⁸⁶Kr in the f5/2–p3/2–p1/2–g9/2 shell model with a surface delta force, spin 0

⁸⁶Kr is modelled as eight protons outside an inert ⁷⁸Ni core, in the finite basis of the orbits 0f5/2, 1p3/2, 1p1/2 and 0g9/2 at ε = 0, 1.1, 2.5 and 4 MeV. They interact only through the surface delta force −4πA δ(Ω₁₂), with all radial integrals set to 1 and A = 0.3 MeV. Bound E, the lowest of the 454 levels with spin I = 0 and either parity.

Bounds are rounded outwards (lower ones down, upper ones up). Gaps come from the printed numbers, and each set of other percentages is rounded to sum to 100%, counting any unlisted rest.

Some diagonal elements of the interaction V, in MeV:
f5/2–f5/2, J = 0, 2, 4: −0.90, −0.21, −0.09
f5/2–p3/2, J = 1…4: 0, −0.10, 0, −0.34
f5/2–p1/2, J = 2, 3: −0.36, 0
p3/2–p3/2, J = 0, 2: −0.60, −0.12
p3/2–p1/2, J = 1, 2: 0, −0.24
p1/2–p1/2, J = 0: −0.30
Between J = 0 pairs in f5/2, p3/2, p1/2, g9/2, V ≈ [−0.90, −0.73, −0.52, −1.16; −0.73, −0.60, −0.42, −0.95; −0.52, −0.42, −0.30, −0.67; −1.16, −0.95, −0.67, −1.50].

Average over all determinants of (f5/2)⁶ (p3/2)². Pair counts times means of the unrounded V are 15·(−0.180) for f5/2–f5/2, 12·(−0.150) for f5/2–p3/2 and 1·(−0.200) for p3/2–p3/2. With Σε = 2.2, this centroid, taken without regard to spin, is −2.50.

H is the sum over 28 pairs of V + (ε₁ + ε₂)/7, whose lowest eigenvalues are at least −2.734 (J = 0⁺), −0.973 (J = 2⁺), −0.374 (J = 4⁺) and 0.040 (J = 4⁺). So E ≥ 28·(−2.734) ≥ −76.56. By Yang's bound one pair state holds at most 8·16/(2·22) = 32/11 pairs, so filling the multiplets gives E ≥ (32/11)·(−2.734) + (160/11)·(−0.973) + (116/11)·(−0.374) ≥ −26.06.

Minimizing ⟨H⟩ over two-body density matrices that obey necessary conditions gives a lower bound. Coupled to good angular momentum, the matrix has 65 entries, with ⟨I²⟩ = 0. D, Q and G require ⟨O†O⟩ ≥ 0 for O = aa, a†a† and a†a, and T1 and T2 require ⟨O†O + OO†⟩ ≥ 0 for a†a†a† and a†a†a, in blocks labelled by the rank and parity of O. Where a row's optimum clearly violates a block not yet imposed, one is named.
conditions | blocks, largest size | E ≥ | gap | violated eigenvalue | time
D | 13, 6 | −45.454 | 2612% | G(1⁺): −2.5 | 20 ms
DQ | 26, 6 | −45.121 | 2591% | G(1⁺): −2.9 | 40 ms
DG | 29, 9 | −4.451 | 23% | Q(0⁺): −0.23 | 80 ms
DQG | 42, 9 | −4.360 | 17% | T2(3/2⁻): −0.032 | 90 ms
+T1 | 63, 16 | −4.338 | 16% | T2(3/2⁻): −0.018 | 0.2 s
+T2 | 88, 50 | −4.102 | 1.1% | – | 1 s
From above, seniority 0 (20 states, 7 ms) gives −4.010 and diagonalization in the better parity sector (12,240 states, 0.5 s) gives −4.084. So −4.102 ≤ E ≤ −4.084 MeV, with the lower bound from the +T2 row, whose own certificate isn't printed. Gaps to that upper bound are shares of 1.584 MeV, the trial state's gain below the centroid.

In the trial state, the DQG certificate's squares make up its gap of 0.276 MeV (G 50%, D 43%, Q 7%). Of its 16 G blocks, these matter most. Listed, from unrounded values, are the lowest eigenvalue at the DQ optimum, the MeV lost if the block is dropped, its squares' value in the trial state, and the main transitions in its leading square (where that is well determined).
block | eigenvalue | loss | value | transitions
(1⁺) | −2.92 | 1.4 | 0.01 | –
(3⁺) | −2.92 | 0.18 | 0.03 | 94% g9/2→g9/2
(2⁻) | −1.63 | 0.14 | 0.02 | 97% g9/2→f5/2
(3⁻) | −1.12 | 0.072 | 0.02 | 57% g9/2→p3/2, 38% g9/2→f5/2, 4% p3/2→g9/2
(2⁺) | −2.84 | 0.065 | 0.02 | 60% p1/2→f5/2, 27% p1/2→p3/2, 5% p3/2→f5/2
(5⁻) | −1.04 | 0.031 | 0.01 | 62% g9/2→f5/2, 17% g9/2→p3/2, 13% g9/2→p1/2
(4⁻) | −1.04 | 0.023 | 0.01 | 41% g9/2→p1/2, 27% g9/2→f5/2, 15% g9/2→p3/2
(4⁺) | −2.08 | 0.0066 | 0.02 | 79% p3/2→f5/2, 11% g9/2→g9/2, 10% f5/2→p3/2

The orbits' occupations (uncertified), and the number of pairs in the fullest J = 0 state:
optimum | f5/2 | p3/2 | p1/2 | g9/2 | pairs
DQ | 3.00 | 1.95 | 0.92 | 2.13 | 18.68
DQG | 5.47 | 2.08 | 0.16 | 0.29 | 1.57
+T1 | 5.45 | 2.10 | 0.16 | 0.28 | 1.60
+T2 | 5.47 | 2.12 | 0.15 | 0.26 | 1.60
seniority 0 | 5.46 | 2.13 | 0.15 | 0.26 | 1.62
diagonalization | 5.48 | 2.12 | 0.15 | 0.25 | 1.59

The lowest level of each of these spins, with the same H, has these two lower bounds and upper bound:
I | DQG | +T2 | E ≤
0 | −4.36 | −4.11 | −4.08
2 | −4.19 | −3.95 | −2.97
4 | −3.75 | −3.38 | −2.13
6 | −3.03 | −2.45 | −0.10
8 | −2.02 | −1.16 | 1.19
10 | −0.72 | 0.49 | 2.32
Above the I = 0 level, I = 2 lies at 0.13 to 1.14, I = 4 lies at 0.70 to 1.98 and I = 6 lies at 1.63 to 4.01 MeV, and I = 8 and 10 lie above it too.